The low levels of NeH₁₀¹⁹⁺ as a centred pentagonal sandwich

Nucleus 1 (charge 10) is at (0,0,0); nuclei 2–6 (charge 1) are at height z = 1.6, 1.2 from the z axis, at azimuths 0°, 72°, …, 288°; nuclei 7–11 (charge 1) are at height z = −1.6, 1.2 from the z axis, at azimuths 36°, 108°, …, 324°. They are held fixed. An electron in ℝ³, at distances r₁, …, r₁₁ from them, has H = −½Δ − 10/r₁ − 1/r₂ − … − 1/r₁₁ in atomic units. Which levels lie below −9.245, and in what order?

Bounds are rounded outwards (lower ones down, upper ones up). Gaps come from the printed bounds.

The point group D₅d makes the sites within {2–11} equivalent. Its 8 symmetry sectors are named here by a function that belongs to each, about the centroid, (s) being the invariant one and φ the azimuth; (x,y), (xy), (xz) and (xyz) are 2-fold. The second level of (s) is called 2(s). One s orbital on each of the 11 sites spans 2×(s), (x,y), (z), (xy), (xz) and (xyz), and the 33 p orbitals span 2×(s), 4×(x,y), 3×(z), 3×(xy), 3×(xz), 3×(xyz), (sin 5φ) and (z sin 5φ).

Charge 10 alone has shells at −50, −25/2 and −50/9, and the others add −5.00 at its site. First-order perturbation theory within each shell is uncertified, and its states needn't resemble the true ones. Matched to each sector's levels by rank, it puts 1(s) near −55.00, 1(z) near −17.57, 2(s) near −17.50, 1(x,y) near −17.47, 3(s) near −10.96, 2(z) near −10.91, 1(xz) near −10.68, 1(xy) near −10.34, 2(x,y) near −10.33 and 4(s) near −10.25.

By Birman–Schwinger, the levels below −(4.3)²/2 are as many as the eigenvalues above 4.3 of Σ ZᵢPᵢₙ/n, where Zᵢ is site i's charge and Pᵢₙ projects on its shell n of Sturmians (hydrogen orbitals with exponent 4.3) in the inner product of −½Δ + 9.245. Past shell N, replacing 1/n by 0 can only lower that count, and by 1/(N+1) only raise it. The larger count is finite once 20/(N+1) < 4.3, from N = 4 on. Interval arithmetic gives these numbers of levels in each sector, and of states in all:
N | (s) | (x,y) | (z) | (xy) | (xz) | others | states | time
2 | ≥2 | ≥1 | ≥1 | ≥0 | ≥0 | ≥0 | ≥5 | 20 ms
3 | ≥2 | ≥1 | ≥1 | ≥0 | ≥0 | ≥0 | ≥5 | 30 ms
4 | 2–9 | 1–7 | 1–7 | 0–5 | 0–5 | 0–5 | 5–60 | 80 ms
6 | 2–5 | 1–3 | 1–3 | 0–1 | 0–2 | 0 | 5–20 | 0.1 s
8 | 4 | 1–2 | 2 | 1 | 1 | 0 | 12–14 | 0.4 s
12 | 4 | 2 | 2 | 1 | 1 | 0 | 14 | 3.9 s
So exactly 14 states, not counting spin, lie below −9.245.

Moving the exponent from 4.3 until a count changes encloses each level E.
level | N=4 (0.3 s) | N=8 (1.0 s) | N=13 (11 s) | functions | last gap/(−E)
1(s) | [−72.1, −49.9] | [−61.8, −50.0] | [−57.6, −51.8] | 524 | 11%
2(s) | [−24.6, −13.0] | [−19.6, −16.4] | [−18.5, −16.7] | 524 | 11%
3(s) | [−14.6, −8.0] | [−11.7, −10.0] | [−11.25, −10.87] | 524 | 3%
4(s) | [−14.3, −6.7] | [−10.9, −9.4] | [−10.52, −10.10] | 524 | 4%
1(x,y) | [−24.6, −12.6] | [−19, −15] | [−17.76, −16.90] | 901 | 5%
2(x,y) | [−14.4, −7.2] | [−11.3, −9.1] | [−10.64, −10.12] | 901 | 5%
1(z) | [−24.6, −12.8] | [−19.1, −15.0] | [−17.85, −17.01] | 519 | 5%
2(z) | [−14.5, −8.1] | [−11.7, −9.6] | [−11.15, −10.72] | 519 | 4%
1(xy) | [−14.3, −6.4] | [−10.7, −9.4] | [−10.40, −10.27] | 899 | 1%
1(xz) | [−14.3, −7.1] | [−11.0, −9.7] | [−10.735, −10.638] | 901 | 0.9%
Of 37 pairs of levels in different sectors, these columns order 6, 20 and 28. N = 13 proves 1(s) < (2(s), 1(z), 1(x,y), not fully ordered) < (3(s), 2(z), 1(xz), 2(x,y), 4(s), 1(xy), not fully ordered).

The counts are also what Lehmann's method needs. If (H−λ)(H+9.245) is negative on the span of m independent trial functions of a sector, the top m of its counted levels lie above λ. With Ritz's upper bounds, even-tempered s, p, d and f Gaussians of that symmetry give
1(s) in [−55.0014, −54.9999], 2(s) in [−17.5045, −17.5025], 3(s) in [−11.0150, −11.0072] and 4(s) in [−10.319, −10.304] (150 functions, 29 s);
1(x,y) in [−17.46697, −17.46606] and 2(x,y) in [−10.4351, −10.4286] (171 functions, 233 s);
1(z) in [−17.57085, −17.57014] and 2(z) in [−10.9825, −10.9805] (126 functions, 47 s);
1(xy) in [−10.376, −10.362] (161 functions, 225 s);
1(xz) in [−10.7208, −10.7113] (161 functions, 228 s).
Taking the better of each pair of bounds, 1(s) < 1(z) < 2(s) < 1(x,y) < 3(s) < 2(z) < 1(xz) < 2(x,y) < 1(xy) < 4(s).

The first excitation, to 1(z), costs between 37.4 and 37.5. The first-order estimate wrongly puts 1(xy) below 2(x,y).

With all lengths times 0.5, N = 13 gives 1(s) in [−61.0, −58.7], 1(z) in [−23.06, −22.94], 2(s) in [−22.92, −22.15], 1(x,y) in [−22.29, −22.15], 3(s) in [−15.79, −15.55], 2(z) in [−15.33, −15.17], 1(xz) in [−15.581, −15.566], 2(x,y) in [−14.10, −13.95], 1(xy) in [−14.156, −14.142] and 4(s) in [−13.73, −13.24]. So on the way 2(z) crosses 1(xz) and 2(x,y) crosses 1(xy).